The number of promoted electrons in BNC from density matrices under an energy cap

BNC is linear, in the order B–N–C along z. It has B–N = 1.42 Å and N–C = 1.19 Å. Ĥ is the Coulomb Hamiltonian of 8 electrons (10 more are frozen) in 9 orbitals: 1π⁴ 6σ² 7σ² of Hartree–Fock (RHF) in cc-pVDZ, and the lowest 5 of the 6 virtual combinations closest to the STO-3G space. Its rounded integrals define a finite-basis problem, not the continuum one. Energies are in mEh, with totals counted from E(RHF) = −116.911 Eh. The Fock levels are 1π −562 (68% on N), 6σ −540 (94% on C), 7σ −386 (95% on B), 2π 114 (60% on B), 3π 328 (37% on C) and 8σ 581 (56% on B). Percentages are uncertified weights of orbitals on atoms and, below, of vectors in excitations i → a of the RHF determinant (only the largest are listed).

ψ is the lowest of 1386 ¹A₁ states (in C₂v), and A is the number of promoted electrons, the total occupation of the orbitals that RHF leaves empty. Operators are projected on these states. Enclose ⟨A⟩ in ψ by semidefinite programs over the 504 elements of the one- and two-electron density matrices, given the electron number N, the spin S and an upper bound U on the energy. Bounds are rounded outwards. Widths are taken from the printed bounds; other table entries, intermediate steps and diagnostics use unrounded values.

The one-electron matrix of A has the rounded eigenvalues 0 (×4), 1 (×5). Filling the unrounded ones from either end with 4 pairs gives A₋ = 0 ≤ A ≤ A₊ = 8. Every state has ⟨O†O⟩ ≥ 0 for O ~ aa (D), a†a† (Q) and a†a (G), and ⟨O†O + OO†⟩ ≥ 0 for aaa (T1) and a†aa (T2). For O ~ a†a that keep its spin and spatial symmetry, the eigenstate ψ also obeys 9 Brillouin equations ⟨[Ĥ, O]⟩ = 0 (B) and, being the lowest, stability, ⟨[O†, [Ĥ, O]]⟩ ≥ 0 (St). So ⟨A⟩ lies between the extremes of A over all density matrices that pass these tests and have ⟨Ĥ⟩ ≤ U; no gap is needed. With U = −92.15, from full CI, verified dual solutions give these intervals, whose widths are in units of 0.205, the distance from RHF's 0 to the uncertified true 0.205:
conditions | largest block | seconds | energy ≥ | ⟨A⟩ | width
D and occupations ≤ 2 | 18 | 0.27 | −2259 | [A₋, A₊] | 39
DQ | 18 | 0.38 | −1410 | [0.01, 5.66] | 28
DQG | 27 | 0.71 | −116 | [0.07, 0.66] | 2.9
DQG + B | 27 | 0.72 | −116 | [0.07, 0.66] | 2.9
DQG + T1 + T2 | 189 | 22 | −93.4 | [0.16, 0.28] | 0.59
DQG + T1 + T2 + B | 189 | 23 | −93.4 | [0.16, 0.28] | 0.59

B removes under 3% of the DQG width. It cannot raise the energy bound, since the relaxed set is closed under orbital rotations. T1 and T2 take the distance from that bound to U from 23.85 to 1.25, for which a square-root law predicts a width of 0.59×√(1.25/23.85) ≈ 0.14; it is 0.12. Keeping occupations between 0 and 2, DQG + B gives [0.06, 0.93] without D, [0.06, 0.83] without Q and [0.01, 5.63] without G.

On states of this N and S, with the squares O†O sorted by O's spin, the DQG certificates read, with rounded multipliers, A − 0.07 ⪰ 0.00283(U − Ĥ) + squares, whose mean in ψ includes 41% from singlet G, 25% from singlet Q and 15% from triplet G; and 0.66 − A ⪰ 0.0103(U − Ĥ) + squares, whose mean in ψ includes 50% from singlet G, 20% from singlet D and 17% from singlet Q. DQG's extreme one-electron density matrices (uncertified) differ most in:
element | of A | at the minimum | in ψ | at the maximum
7σ | 0 | 1.978 | 1.916 | 1.676
2π (one orbital) | 1 | 0.018 | 0.057 | 0.220
6σ | 0 | 1.986 | 1.970 | 1.859
3π (one orbital) | 1 | 0.018 | 0.042 | 0.098
The minimum has |⟨[Ĥ, O]⟩| = 15 for the rotation of 6σ into 8σ, and a violated doublet T2 condition, led by a†(6σ) a(6σ) a(2π). The maximum has |⟨[Ĥ, O]⟩| = 13 for the rotation of 1π into 3π, and a violated doublet T2 condition, led by a†(6σ) a(6σ) a(2π).

Looser caps give these intervals, beside the extremes over genuine states under the same cap:
cap U | all ¹A₁ states (uncertified) | DQG | DQG + B | DQG + B + St
none | – | [A₋, A₊] | [A₋, 7.96] | [A₋, 5.87]
0 (RHF) | [0.00, 0.94] | [A₋, 1.39] | [A₋, 1.39] | [A₋, 1.39]
−83.6 (CISD) | [0.09, 0.37] | [0.05, 0.74] | [0.05, 0.74] | [0.05, 0.74]
−92.15 (full CI) | [0.2022, 0.2077] | [0.07, 0.66] | [0.07, 0.66] | [0.07, 0.66]

With no cap, B and St leave 73% of DQG's interval, and B alone 99.5%. Every other configuration has A ≥ 1, so the RHF determinant has a weight of at least 0.72 in ψ.